Three lower bounds compared for a linear rotor in an axial field

(a) A linear rotor has H = L² + V with V = −(1/4) cos θ, in units of its rotational constant. E₀ is its lowest energy. Bound E₀ by a solvable potential, by a factorization and by Temple's inequality.
(b) As in (a), with V = −(1/2) cos θ.

Bounds are rounded outwards (lower ones down, upper ones up), and energy variances are rounded up. Gaps, percentages and ratios of misses come from the rounded numbers as printed.

(a) The ground state has no node, so work among functions of θ alone. Here ∇²ψ = ψ″ + ψ′ cot θ, with weight sin θ. With c = cos θ ∈ [−1, 1], V = −c/4.

Without V, level n is n(n + 1). Since
  V + 1/4 = 1/4 − c/4 = (1/4)(1 − c) ≥ 0
min–max gives E₀ ≥ −1/4.

For real W(θ), integrating ‖ψ′ + Wψ‖² by parts gives H = A†A + U, with A = d/dθ + W and U = V + div W − W², where div W = W′ + W cot θ. As A†A ≥ 0, E₀ ≥ inf U, and a number lies under U if the difference can be written with no negative term. With W = (bc + a) sin θ, U = b²c⁴ + 2abc³ + (a² − b² + 3b)c² + (−2ab + 2a − 1/4)c − a² − b, and inf U is largest near a = 0.125 and b = −0.00497. For W = (1/8 − c/240) sin θ,
  div W = −c²/80 + c/4 + 1/240 and W² = −c⁴/57600 + c³/960 − 899c²/57600 − c/960 + 1/64
  U = c⁴/57600 − c³/960 + 179c²/57600 + c/960 − 11/960
  U + 3/250 = (5/9984)(c + 26/25)² + c²(1 − c)(59/57600 − c/57600) + 79c²/49920 ≥ 0
so E₀ ≥ −3/250 = −0.012.

Let E₁ be the next level in this sector. Without V, level n is n(n + 1). Since
  V + 1/4 = 1/4 − c/4 = (1/4)(1 − c) ≥ 0
min–max gives E₁ ≥ 2 − 1/4 = 7/4. If E₁ ≥ ρ, then (H − E₀)(H − ρ) ≥ 0, so a state of mean energy η < ρ and variance σ² gives Temple's bounds η − σ²/(ρ − η) ≤ E₀ ≤ η.

For ψ = 1 + c/8, Hψ = −c²/32. Averaging over the normalized measure, ⟨cⁿ⁺²⟩/⟨cⁿ⟩ = (n + 1)/(n + 3) and odd moments vanish, so ⟨c²⟩ = 1/3 and ⟨c⁴⟩ = 1/5. Then
  ‖ψ‖² = ⟨c²/64 + c/4 + 1⟩ = 1/192 + 1 = 193/192
  (ψ, Hψ) = ⟨−c³/256 − c²/32⟩ = −1/96
  ‖Hψ‖² = ⟨c⁴/1024⟩ = 1/5120
so η = (−1/96)/(193/192) = −2/193 and σ² = (1/5120)/(193/192) − (2/193)² < 0.000087. Thus E₀ ≥ −2/193 − 0.000087/(7/4 + 2/193) > −0.010413.

So −0.010413 ≤ E₀ ≤ −0.010362, a gap of 0.021% of the zero-point energy (0.240). Numerically (uncertified) E₀ ≈ −0.0103772. On the same scale the lower bounds −0.250000, −0.012000 and −0.010413 miss it by 100%, 0.68% and 0.015%, and the upper by 0.0063%. Here Temple's inequality comes 0.0016228/0.0000358 ≈ 45 times closer than the factorization.

(b) With c = cos θ ∈ [−1, 1], V = −c/2.

Without V, level n is n(n + 1). Since
  V + 1/2 = 1/2 − c/2 = (1/2)(1 − c) ≥ 0
min–max gives E₀ ≥ −1/2.

With W = a sin θ, U = a²c² + (2a − 1/2)c − a², and inf U is largest near a = 0.237. For W = (1/4) sin θ,
  div W = c/2 and W² = 1/16 − c²/16
  U = c²/16 − 1/16
  U + 1/16 = c²/16 ≥ 0
so E₀ ≥ −1/16 = −0.0625.

Without V, level n is n(n + 1). Since
  V + 1/2 = 1/2 − c/2 = (1/2)(1 − c) ≥ 0
min–max gives E₁ ≥ 2 − 1/2 = 3/2.

For ψ = 1 + c/4 + c²/40, Hψ = −c³/80 + c²/40 − 1/20. Averaging over the normalized measure, ⟨cⁿ⁺²⟩/⟨cⁿ⟩ = (n + 1)/(n + 3) and odd moments vanish, so ⟨c²⟩ = 1/3, ⟨c⁴⟩ = 1/5 and ⟨c⁶⟩ = 1/7. Then
  ‖ψ‖² = ⟨c⁴/1600 + c³/80 + 9c²/80 + c/2 + 1⟩ = 1/8000 + 3/80 + 1 = 8301/8000
  (ψ, Hψ) = ⟨−c⁵/3200 − c⁴/400 − c³/160 + 19c²/800 − c/80 − 1/20⟩ = −1/2000 + 19/2400 − 1/20 = −511/12000
  ‖Hψ‖² = ⟨c⁶/6400 − c⁵/1600 + c⁴/1600 + c³/800 − c²/400 + 1/400⟩ = 1/44800 + 1/8000 − 1/1200 + 1/400 = 1219/672000
so η = (−511/12000)/(8301/8000) = −1022/24903 and σ² = (1219/672000)/(8301/8000) − (1022/24903)² < 0.000064. Thus E₀ ≥ −1022/24903 − 0.000064/(3/2 + 1022/24903) > −0.041081.

So −0.041081 ≤ E₀ ≤ −0.041039, a gap of 0.0092% of the zero-point energy (0.459). Numerically (uncertified) E₀ ≈ −0.0410508. On the same scale the lower bounds −0.500000, −0.062500 and −0.041081 miss it by 100%, 4.7% and 0.0066%, and the upper by 0.0026%. Here Temple's inequality comes 0.0214492/0.0000302 ≈ 710 times closer than the factorization.